A strict-correlation bound on the ground state of five electrons hopping on 12 sites of a triangular lattice

A finite lattice model has five spin-polarized electrons, at most one per site. Along two unit vectors at 60°, the sites are A (3,0), B (0,1), C (2,1), D (3,1), E (0,2), F (1,2), G (2,2), H (3,2), J (0,3), K (1,3), L (2,3), M (1,4):

       A
  B   C D
   E F G H
    J K L
       M

The softened Coulomb pair energy 300/√(r² + 4) is rounded to w = 134, 113, 106, 90, 83, 75, 73 at squared distances r² = 1, 3, 4, 7, 9, 12, 13. A trap 7r² around F gives the rounded site energies v = A 28, B 21, C 7, D 21, E 7, F 0, G 7, H 28, J 7, K 7, L 21, M 28. With n_i counting the particles on site i, the Hamiltonian is Ĥ = T + Σ v_i n_i + W, where W is the total repulsion and T hops with amplitude −t = −50 along the bonds AC, AD, BE, CD, CF, CG, DG, DH, EF, EJ, FG, FJ, FK, GH, GK, GL, HL, JK, KL, KM, LM. E₀ is its lowest eigenvalue.

Bounds are rounded outwards (lower ones down, upper ones up). Gaps come from the printed numbers.

The pair energies are
   B   C   D   E   F   G   H   J   K   L   M
A 90 134 134  90 106 113 106  83  90  90  75
B    106  83 134 113  90  73 106  90  75  73
C        134 113 134 134 113 106 113 106  90
D             90 113 134 134  90 106 113  90
E                134 106  83 134 113  90  90
F                    134 106 134 134 113 106
G                        134 113 134 134 113
H                             90 113 134 106
J                                134 106 113
K                                    134 134
L                                        134

Upper bounds. Without hopping, the best configuration (list of occupied sites) is ABHJM, with repulsion 90 + 106 + 83 + 75 + 73 + 106 + 73 + 90 + 106 + 113 = 915 and site energy 112, so E₀ ≤ 1027. A trial vector from diagonalizing 792 states gives E₀ ≤ 645.29, with ⟨n⟩ = A 0.59, B 0.81, C 0.27, D 0.30, E 0.35, F 0.30, G 0.27, H 0.48, J 0.38, K 0.29, L 0.33, M 0.63. Gaps are relative to the 381.71 that hopping gains.

Lower bounds. For any potential u, Ĥ = (T + Σ (v_i + u_i) n_i) + (W − Σ u_i n_i). The first part describes free fermions, and is at least the sum of its lowest filled levels, which are rounded down here. The second is classical, and is at least its minimum over the 792 configurations.
1. Take u = 0. The filled levels sum to −194.39 − 102.12 − 78.84 − 19.33 + 3.53 = −391.15. The classical minimum is 915, at ABHJM. So E₀ ≥ 523.85 (gap 32%).
2. Take u = −v, which leaves bare hopping. The filled levels sum to −204.99 − 114.82 − 95.27 − 36.30 − 18.42 = −469.80. The classical minimum is 915 + 112 = 1027, at ABHJM. So E₀ ≥ 557.20 (gap 23%).
3. Take the mean field of the trial occupations, Σ_{j≠i} w_ij ⟨n_j⟩, rounded and shifted: u = (45, 0, 156, 123, 114, 168, 171, 83, 112, 154, 122, 41). The filled levels sum to −58.64 − 7.76 + 12.25 + 44.76 + 70.24 = 60.85. The classical minimum is 1112 − 669 = 443, at CDEKL. So E₀ ≥ 503.85 (gap 37%).
4. Maximize over u, which is Kohn–Sham theory with the strictly correlated functional, and round: u = (12, 0, 77, 48.5, 48, 86, 89.5, 39, 43, 76.5, 50.5, 12.5). The filled levels sum to −127.72 − 53.90 − 34.97 + 9.38 + 31.32 = −175.89. The classical minimum is 954 − 149.5 = 804.5, at ABFHM (tied with ABHJK, AEFHM, BCDKM, BCEHM, BCHJM, BDEGM and BDEKL). So E₀ ≥ 628.61 (gap 4.4%).

Before u is rounded, mixtures of the free ground states and of the classical minima share one density, A 0.59, B 0.77, C 0.27, D 0.31, E 0.37, F 0.31, G 0.29, H 0.44, J 0.38, K 0.30, L 0.34, M 0.63 (uncertified). The determinant of the filled levels is itself a trial state, with energy at most 646.8. The gap of 16.68 has two sources: the trial vector lies 1.29 above step 4's sum of levels and 15.39 above its classical minimum. Eight of the vector's likeliest configurations are
configuration | repulsion W | Σu | W − Σu above its minimum | probability
ABHJM | 915 | 106.5 | 4 | 0.036
ABFHM | 954 | 149.5 | 0 | 0.033
ABGJM | 969 | 157 | 7.5 | 0.027
BCHJM | 976 | 171.5 | 0 | 0.021
ABFGM | 1013 | 200 | 8.5 | 0.019
ABEHM | 920 | 111.5 | 4 | 0.018
BDHJM | 958 | 143 | 10.5 | 0.016
ABDJM | 937 | 116 | 16.5 | 0.015

Changing the hopping, with u optimized anew and each gap relative to that hopping's gain:
t | E₀ ≥, with u = 0 | E₀ ≥, best u | E₀ ≤ | gap
3 | 933.6 | 1021.51 | 1022.24 | 15%
8 | 902.9 | 994.32 | 998.57 | 15%
30 | 710.2 | 810.68 | 824.25 | 6.7%
50 | 523.8 | 628.61 | 645.29 | 4.4%
80 | 242.8 | 351.82 | 369.65 | 2.7%
300 | −1823.3 | −1707.29 | −1687.72 | 0.72%